H in a trap and in an electric field of 0.04, m = 2: from a local energy fitted at a few configurations to a proof

An electron moves at distance r from a nucleus of charge 1 fixed at the origin. A harmonic trap of frequency 0.06 is centred on the origin. An electric field of 0.04 is parallel to z. E is the lowest level with angular momentum 2 about the z axis. In atomic units
  H = −∇²/2 + V, with V = −1/r + z/25 + 9r²/5000.
A large variational calculation gives E ≈ −0.097492 (computed). The task is to prove a lower bound without a basis set.

The configurations are |z| ≤ r. The lowest state is unique and has no nodes beyond those that its symmetry forces, so it is χ times a function of r and z, where χ = (x + iy)². As ∇²χ = 0, ∇²(χf) = χΔf, where Δf = ∇²f + 2∇χ·∇f/χ. Then
  |∇r|² = 1, |∇z|² = 1, ∇r·∇z = z/r, Δr = 6/r, Δz = 0.

The local energy of φ = χ exp(−S) is
  W = Hφ/φ = V + ΔS/2 − |∇S|²/2.
For any state ψ of this form, integration by parts gives ⟨ψ|H − W|ψ⟩ = ∫|∇ψ − ψ∇φ/φ|²/2 ≥ 0, so E ≥ inf W (Barta's inequality). Here S must be finite inside the region. It may have cusps, but no kink across a surface, which would add a delta function to W. It is easy to choose the coefficients that maximize the lowest W on a sample of configurations, but that proves nothing, since the optimum tends to push W down wherever it is not sampled. So minimize W numerically to find a counterexample, a simple configuration where W is lower, add it to the sample, and optimize again. The coefficients are rounded one at a time, optimizing the rest again. Rounding can lower W a little. The final bound is a round number just below inf W, and its gap to E comes from the printed numbers. Where W can diverge, the constraint is that its leading coefficient is not negative. Limits are for ε → 0⁺.

Take S = αr + βz + γz²/r + δ ln(50 + r²), for which
  W = (3α + γ − 1)/r − 4γz²/r³ + z/25 + 9r²/5000 + 7δ/(50 + r²) − 2δr²/(50 + r²)² − (α − γz²/r² + 2δr/(50 + r²))²/2 − (β + 2γz/r)²/2 − z(α − γz²/r² + 2δr/(50 + r²))(β + 2γz/r)/r.
The last two terms of S were picked by scanning about 40 simple ones, with constants sized from the variational wave function. That scan already optimized S over all configurations, and proved E ≥ −0.1091 with
  S = 1.62r + 0.36z − 0.13z²/r − 7.6 ln(50 + r²).
Here the coefficients are found again from a sample, and the known optimum's gap to E sets how finely to round, and when to stop.

Begin with a sample of typical configurations, drawn at random from the variational wave function and moved to the nearest points of a coarse grid:
  r = 16, z = −14 (at 151° to +z): W ≈ −0.1617 + 0.1875α − 0.1289γ + 0.01741δ − (0.7071α − 0.6187β + 0.5414γ + 0.07395δ)² − (0.3423β − 0.5991γ)²
  r = 11, z = −9 (at 145° to +z): W ≈ −0.2331 + 0.2727α − 0.1525γ + 0.03266δ − (0.7071α − 0.5785β + 0.4734γ + 0.09097δ)² − (0.4066β − 0.6653γ)²
  r = 10, z = −10 (along −z): W ≈ −0.32 + 0.3α − 0.3γ + 0.03778δ − (0.7071α − 0.7071β + 0.7071γ + 0.09428δ)²
  r = 12.5, z = −7.5 (at 127° to +z): W ≈ −0.09875 + 0.24α − 0.0352γ + 0.02659δ − (0.7071α − 0.4243β + 0.2546γ + 0.08571δ)² − (0.5657β − 0.6788γ)²
  r = 6, z = −4 (at 132° to +z): W ≈ −0.2619 + 0.5α − 0.1296γ + 0.07166δ − (0.7071α − 0.4714β + 0.3143γ + 0.09867δ)² − (0.527β − 0.7027γ)²

Round 1. The best coefficients for the sample are about δ = −10.2, γ = 0.017, β = 0.64 and α = 2.053, and the lowest W in it is then −0.0970.
A counterexample is r = 3, z = 3 (along +z), where
  W ≈ −0.1971 + α − γ + 0.1135δ − (0.7071α + 0.7071β + 0.7071γ + 0.07191δ)².
With these coefficients that is −0.718. Add it to the sample.

Round 2. The best coefficients for the sample are about δ = −9.8, γ = −0.11, β = 0.46 and α = 1.957, and the lowest W in it is then −0.1010.
A counterexample is r = 4, z = 2 (at 60° to +z), where
  W ≈ −0.1412 + 0.75α + 0.09871δ − (0.7071α + 0.3536β + 0.1768γ + 0.08571δ)² − (0.6124β + 0.6124γ)².
With these coefficients that is −0.1588. Add it to the sample.

Round 3. The best coefficients for the sample are about δ = −9.66, γ = −0.14, β = 0.4 and α = 1.916, and the lowest W in it is then −0.1022.
A counterexample is r = 4, z = 0 (at 90° to +z), where
  W = −α²/2 − 4αδ/33 − β²/2 − 8δ²/1089 + 3α/4 + γ/4 + 215δ/2178 − 553/2500.
With these coefficients that is −0.1304. Add it to the sample.

Round 4. The best coefficients for the sample are about δ = −9.3, γ = −0.16, β = 0.318 and α = 1.824, and the lowest W in it is then −0.1045.
A counterexample is r = 5, z = −1 (at 102° to +z), where
  W ≈ −0.195 + 0.6α + 0.168γ + 0.084444δ − (0.70711α − 0.14142β + 0.028284γ + 0.094281δ)² − (0.69282β − 0.27713γ)².
With these coefficients that is −0.1150. Add it to the sample.

Round 5. The best coefficients for the sample are about δ = −9, γ = −0.096, β = 0.357 and α = 1.776, and the lowest W in it is then −0.1061.
A counterexample is r = 15, z = −15 (along −z), where
  W ≈ −0.2617 + 0.2α − 0.2γ + 0.0195δ − (0.7071α − 0.7071β + 0.7071γ + 0.07714δ)².
With these coefficients that is −0.1210. Add it to the sample.

Round 6. The best coefficients for the sample are about δ = −8.7, γ = −0.17, β = 0.28 and α = 1.73, and the lowest W in it is then −0.1070.
A counterexample is r = 5.7, z = −2.5 (at 116° to +z), where
  W ≈ −0.21696 + 0.52632α + 0.040444γ + 0.075309δ − (0.70711α − 0.31013β + 0.13602γ + 0.097721δ)² − (0.63547β − 0.55743γ)².
With these coefficients that is −0.1121. Add it to the sample.

Round 7. The best coefficients for the sample are about δ = −8.2, γ = −0.15, β = 0.326 and α = 1.71, and the lowest W in it is then −0.1074.
A counterexample is r = 13.9, z = −12.1 (at 151° to +z), where
  W ≈ −0.20816 + 0.21583α − 0.14612γ + 0.022249δ − (0.70711α − 0.61554β + 0.53583γ + 0.080825δ)² − (0.34801β − 0.60589γ)².
With these coefficients that is −0.1118. Add it to the sample.

Round 8. The best coefficients for the sample are about δ = −7.8, γ = −0.13, β = 0.35 and α = 1.634, and the lowest W in it is then −0.1078.
A counterexample is r = 13.2, z = −12 (at 155° to +z), where
  W ≈ −0.24213 + 0.22727α − 0.17468γ + 0.024286δ − (0.70711α − 0.64282β + 0.58439γ + 0.083248δ)² − (0.29458β − 0.5356γ)².
With these coefficients that is −0.1094. Add it to the sample.

Round 9. The best coefficients for the sample are about δ = −7.5, γ = −0.14, β = 0.35 and α = 1.605, and the lowest W in it is then −0.1083.
A counterexample is r = 5.7, z = −2.1 (at 112° to +z), where
  W ≈ −0.20096 + 0.52632α + 0.080187γ + 0.075309δ − (0.70711α − 0.26051β + 0.095978γ + 0.097721δ)² − (0.65737β − 0.48438γ)².
With these coefficients that is −0.1094. Add it to the sample.

Round 10. The best coefficients for the sample are about δ = −7.3, γ = −0.14, β = 0.35 and α = 1.58, and the lowest W in it is then −0.1087.
No configuration is much lower now. With S = 1.58r + 0.35z − 0.14z²/r − 7.3 ln(50 + r²), the inequality W ≥ −0.11, with its denominators cleared, was verified rigorously for all configurations by Bernstein subdivision. That proves E ≥ −0.11, which leaves a gap of 0.013 to the computed E. This bound is worse than the −0.1091 that the scan had already proved. Without rounding, the lowest W in the sample could reach −0.1086 (computed). So no coefficients can give more than about that, and the rest of the gap needs more terms.